Consistent marginals for a spin-½ chain with XZ, ZX, X and Z terms

Each site n ∈ ℤ has a spin ½, with Pauli matrices Xₙ, Yₙ, Zₙ, and

H = Σₙ [−XₙZₙ₊₁ − ZₙXₙ₊₁ − Xₙ − Zₙ].

Bound the ground-state energy per site, e, by requiring a cluster's density matrix to look translation invariant.

Gaps and percentages come from the printed, rounded numbers, unless stated otherwise.

On sites 1, 2, 3, sharing each term equally among its copies gives

K = −(1/2) (X₁Z₂ + X₂Z₃ + Z₁X₂ + Z₂X₃) − (1/3) (X₁ + X₂ + X₃ + Z₁ + Z₂ + Z₃),

whose translates add up to H. The lowest of the 8 levels of K is −2.5847. So e ≥ −2.5847 (bounds are verified and rounded outwards). Averaged over translations, the true state has the same reduced density matrix (marginal) on sites 1, 2 and on 2, 3, and minimizing ⟨K⟩ under that condition raises the bound to −2.5388. To see what matters, each row below requires one more operator to have the same mean on all its copies in the cluster. Each was picked for its gain and simplicity, from up to 13 tried at that step.

operator | copies' means in the previous optimal density matrix | e ≥ | part of the full gain so far
Xₙ | 0.666, 0.630, 0.666 | −2.5842 | 1%
Zₙ | 0.684, 0.612, 0.684 | −2.5388 | 100%

The multipliers of these conditions add terms that cancel between translates. Rounded, they give the certificate

K′ = −0.5 X₁Z₂ − 0.5 X₂Z₃ − 0.5 Z₁X₂ − 0.5 Z₂X₃ + 0.25 X₁ − 1.5 X₂ + 0.25 X₃ + 0.25 Z₁ − 1.5 Z₂ + 0.25 Z₃.

The lowest of the 8 levels of K′ is −2.5405. So e ≥ −2.5405. The last row's −2.5388 uses the multipliers before rounding, in a separate certificate.

On sites 1…4, equal shares give −2.5609, and equal marginals on 1, 2, 3 and on 2, 3, 4 give −2.5231.

operator | copies' means in the previous optimal density matrix | e ≥ | part of the full gain so far | lost if only this row is dropped (from unrounded values)
YₙYₙ₊₁ | 0.30, 0.21, 0.30 | −2.5576 | 9% | 56%
Xₙ | 0.679, 0.650, 0.650, 0.679 | −2.5570 | 10% | 90%
Zₙ | 0.697, 0.641, 0.641, 0.697 | −2.5231 | 100% | 90%

Rounded, the multipliers of these conditions give

K″ = −0.35 X₁Z₂ − 0.3 X₂Z₃ − 0.35 X₃Z₄ − 0.35 Z₁X₂ − 0.3 Z₂X₃ − 0.35 Z₃X₄ + 0.2 X₁ − 0.7 X₂ − 0.7 X₃ + 0.2 X₄ + 0.2 Z₁ − 0.7 Z₂ − 0.7 Z₃ + 0.2 Z₄ + 0.1 Y₁Y₂ − 0.2 Y₂Y₃ + 0.1 Y₃Y₄.

The lowest of the 16 levels of K″ is −2.52493. So e ≥ −2.5250. The last row's −2.5231 uses the multipliers before rounding, in a separate certificate.

Matrix-product states of bond dimension χ give e ≤ −2.51804 (χ = 2) and −2.518174 (χ = 4 to 32). The best product state found has −2.414214, so the correlation energy is about 0.103960. The table's three lower bounds impose no condition, equal means for the terms of H, and equal marginals. The gap from the third to −2.518174 is given relative to the correlation energy.

cluster | states | no condition | terms of H | marginals | gap | time
1, 2 | 4 | −2.733 | −2.733 | −2.733 | 207% | 0.01 s
1, 2, 3 | 8 | −2.5847 | −2.5388 | −2.5388 | 20% | 0.03 s
1…4 | 16 | −2.5609 | −2.5231 | −2.5231 | 4.7% | 0.02 s
1…5 | 32 | −2.550 | −2.5195 | −2.5194 | 1.2% | 0.04 s
1…6 | 64 | −2.543 | −2.51860 | −2.51849 | 0.30% | 0.2 s
1…7 | 128 | −2.5382 | −2.51837 | −2.518260 | 0.083% | 3 s

Hence −2.518260 ≤ e ≤ −2.518174. The lower bound comes from the marginals on sites 1…7, by a separate certificate that is not printed. On sites 1…7, operators outside H close 56% of the gap left at −2.51837.

uncertified mean | optimum on 3 spins | on 7 | trial state
XₙZₙ₊₁ | 0.604 | 0.583 | 0.583
ZₙXₙ₊₁ | 0.604 | 0.583 | 0.583
Xₙ | 0.665 | 0.676 | 0.676
Zₙ | 0.665 | 0.676 | 0.676

The optimum has entropy under 0.01 bits on sites 1, 2, 3 but 0.19 on 1, 2, a drop that no translation-invariant state can have. On 1…7 the drop is 0.15 bits.

With coefficient g on O = Zₙ, equal marginals within sites 1…6 and freshly optimized trial states with χ ≤ 16 give:

g | e ≥ | e ≤ | product state | gap | ⟨O⟩ at the optimum | in the trial state
−0.25 | −2.04064 | −2.03988 | −1.91266 | 0.60% | 0.595 | 0.596
−0.5 | −2.19310 | −2.19251 | −2.07301 | 0.49% | 0.624 | 0.625
−1 | −2.51849 | −2.518174 | −2.414214 | 0.30% | 0.676 | 0.676
−1.5 | −2.86791 | −2.86775 | −2.77860 | 0.18% | 0.720 | 0.721
−2 | −3.237895 | −3.237825 | −3.162114 | 0.092% | 0.758 | 0.759